A massless particle in a rounded cone: local-energy bounds for a nonlocal operator

In the continuum in three dimensions (ħ = c = 1), H = |p| + V(r), where |p| = √(−∇²) and V = 0.2√(1 + r²). Bound the lowest level E for ℓ = 0, ℓ = 1 and ℓ = 3. Gaps are relative to the kinetic energy.

Bounds are rounded outwards (lower ones down, upper ones up). Gaps come from the printed numbers.

Dividing out r^ℓ turns each sector into the radial problem in D = 3 + 2ℓ dimensions. The kernel of |p| is negative off the diagonal, so Barta's inequality survives: E ≥ inf L, with L = V + (|p|ψ)/ψ, for any positive ψ. Take ψ = z^h Q(z), with z = a²/(a² + r²), h = (D + 1)/2 and a polynomial Q. Since z^h is the Poisson kernel, |p| acts on it by a derivative in a, and further derivatives give |p|z^(h+j) = z^h Tⱼ(z)/a, with T₀ = 2hz − 1 and Tⱼ₊₁ = Tⱼ + [Tⱼ/2 − (1 − z)(hTⱼ + zTⱼ′)]/(h + j). For each number of terms, a is chosen anew and linear programs choose Q, which is rounded to integers, and interval arithmetic proves each infimum. The tables show L at a few radii, the Ritz upper bound from the same functions, and the gap between the two bounds.

For ℓ = 0, D = 3, and the recursion starts with T₀ = −1 + 4z, T₁ = −1/4 − 2z + 6z², T₂ = −1/8 − z/2 − 3z² + 8z³ and T₃ = −5/64 − z/4 − 3z²/4 − 4z³ + 10z⁴.
- a = 3 and Q = 1 give L = V + (−1 + 4z)/3 ≥ 0.959, tightest at r ≈ 3.4. This ψ has ⟨|p|⟩ = 1/2 and ⟨V⟩ ≈ 0.55785.
- a = 4 and Q = 1 + z give L = V + (−5 + 8z + 24z²)/(16Q) ≥ 1.011, tightest at r ≈ 3.0.
- a = 5 and Q = 1 + 231z + 342z² give L = V + (−203 − 1258z + 720z² + 5472z³)/(10Q) ≥ 1.024, tightest at r ≈ 0 and 4.1.
- a = 4 and Q = 1 + 730z − 677z² + 253z³ give L = V + (−7593 − 75568z + 398160z² − 411392z³ + 161920z⁴)/(256Q) ≥ 1.033, tightest at r ≈ 0 and 2.8.
- a = 5 and Q = 1 + 10z + 192z² + 86z³ − 362z⁴ + 211z⁵ give L ≥ 1.0426, tightest at r ≈ 0 and 2.5.
terms | L(0.5) | L(1.5) | L(3) | L(6) | L(15) | lower | upper | gap | lower bound's time
1 | 1.188 | 1.094 | 0.966 | 1.150 | 2.725 | 0.959 | 1.0579 | 21% | 7 ms
2 | 1.047 | 1.042 | 1.012 | 1.204 | 2.751 | 1.011 | 1.0490 | 7.9% | 0.2 s
3 | 1.032 | 1.054 | 1.036 | 1.072 | 1.858 | 1.024 | 1.0448 | 4.3% | 0.2 s
4 | 1.037 | 1.040 | 1.034 | 1.131 | 2.086 | 1.033 | 1.0448 | 2.5% | 0.3 s
6 | 1.0456 | 1.0464 | 1.0434 | 1.0456 | 1.1746 | 1.0426 | 1.04462 | 0.42% | 0.3 s
With up to eight terms Ritz reaches 1.04462, which leaves a gap of 0.42% of the kinetic energy, itself about 0.481.

For ℓ = 1, D = 5, and the recursion starts with T₀ = −1 + 6z, T₁ = −1/6 − 2z + 8z², T₂ = −1/16 − 3z/8 − 3z² + 10z³ and T₃ = −1/32 − 3z/20 − 3z²/5 − 4z³ + 12z⁴.
- a = 4 and Q = 1 give L = V + (−1 + 6z)/4 ≥ 1.324, tightest at r ≈ 3.9. This ψ has ⟨|p|⟩ = 5/8 and ⟨V⟩ ≈ 0.75667.
- a = 5 and Q = 1 + 7z give L = V + (−13 − 48z + 336z²)/(30Q) ≥ 1.345, tightest at r ≈ 0 and 3.9.
- a = 4 and Q = 1 + 2164z − 3185z² + 1429z³ give L = V + (−99485 − 1604148z + 12484608z² − 18031680z³ + 8231040z⁴)/(1920Q) ≥ 1.3608, tightest at r ≈ 2.1 and 4.4.
- a = 5 and Q = 5 − 89z + 977z² − 1535z³ + 973z⁴ − 202z⁵ give L ≥ 1.3675, tightest at r ≈ 2.8 and 5.2.
- With three terms the search removed under 15% of the error, so no bound is listed.
terms | L(0.6) | L(2) | L(4) | L(8) | L(20) | lower | upper | gap | lower bound's time
1 | 1.450 | 1.397 | 1.325 | 1.662 | 3.813 | 1.324 | 1.3817 | 8.8% | 8 ms
2 | 1.356 | 1.373 | 1.348 | 1.613 | 3.659 | 1.345 | 1.3702 | 3.9% | 0.2 s
4 | 1.4284 | 1.3612 | 1.3619 | 1.5272 | 3.065 | 1.3608 | 1.36922 | 1.3% | 0.3 s
6 | 1.3725 | 1.3703 | 1.3685 | 1.3902 | 2.2006 | 1.3675 | 1.36911 | 0.25% | 0.5 s
With up to eight terms Ritz reaches 1.36911, which leaves a gap of 0.25% of the kinetic energy, itself about 0.653.

For ℓ = 3, D = 9, and the recursion starts with T₀ = −1 + 10z, T₁ = −1/10 − 2z + 12z², T₂ = −1/40 − z/4 − 3z² + 14z³ and T₃ = −1/112 − z/14 − 3z²/7 − 4z³ + 16z⁴.
- a = 5 and Q = 1 give L = V + (−1 + 10z)/5 ≥ 1.819, tightest at r ≈ 5.1. This ψ has ⟨|p|⟩ = 9/10 and ⟨V⟩ ≈ 0.96927.
- a = 6 and Q = 1 + 18z give L = V + (−7 − 65z + 540z²)/(15Q) ≥ 1.838, tightest at r ≈ 5.0.
- a = 4 and Q = 13 − 26z + 15z² give L = V + (−431 + 7130z − 14280z² + 8400z³)/(160Q) ≥ 1.842, tightest at r ≈ 3.0 and 5.0.
- a = 5 and Q = 1 + 11431z − 18919z² + 8993z³ give L = V + (−84159 − 2101636z + 21288384z² − 33693856z³ + 16115456z⁴)/(560Q) ≥ 1.851, tightest at r ≈ 2.8 and 5.0.
- a = 6 and Q = 121 − 1735z + 9012z² − 13895z³ + 9098z⁴ − 2074z⁵ give L ≥ 1.85932, tightest at r ≈ 12.
terms | L(1) | L(3) | L(6) | L(12) | L(30) | lower | upper | gap | lower bound's time
1 | 2.006 | 1.903 | 1.836 | 2.504 | 5.857 | 1.819 | 1.8693 | 5.5% | 9 ms
2 | 1.871 | 1.873 | 1.853 | 2.432 | 5.661 | 1.838 | 1.8620 | 2.6% | 0.2 s
3 | 2.462 | 1.843 | 1.855 | 2.496 | 5.849 | 1.842 | 1.8654 | 2.6% | 0.2 s
4 | 1.9537 | 1.8513 | 1.8591 | 2.3666 | 5.244 | 1.851 | 1.86077 | 1.1% | 0.4 s
6 | 1.8741 | 1.86134 | 1.85970 | 1.86240 | 5.974 | 1.85932 | 1.86065 | 0.15% | 0.6 s
With up to eight terms Ritz reaches 1.86065, which leaves a gap of 0.15% of the kinetic energy, itself about 0.907.

The step from ℓ = 0 to ℓ = 1 is between 0.3228 and 0.3266.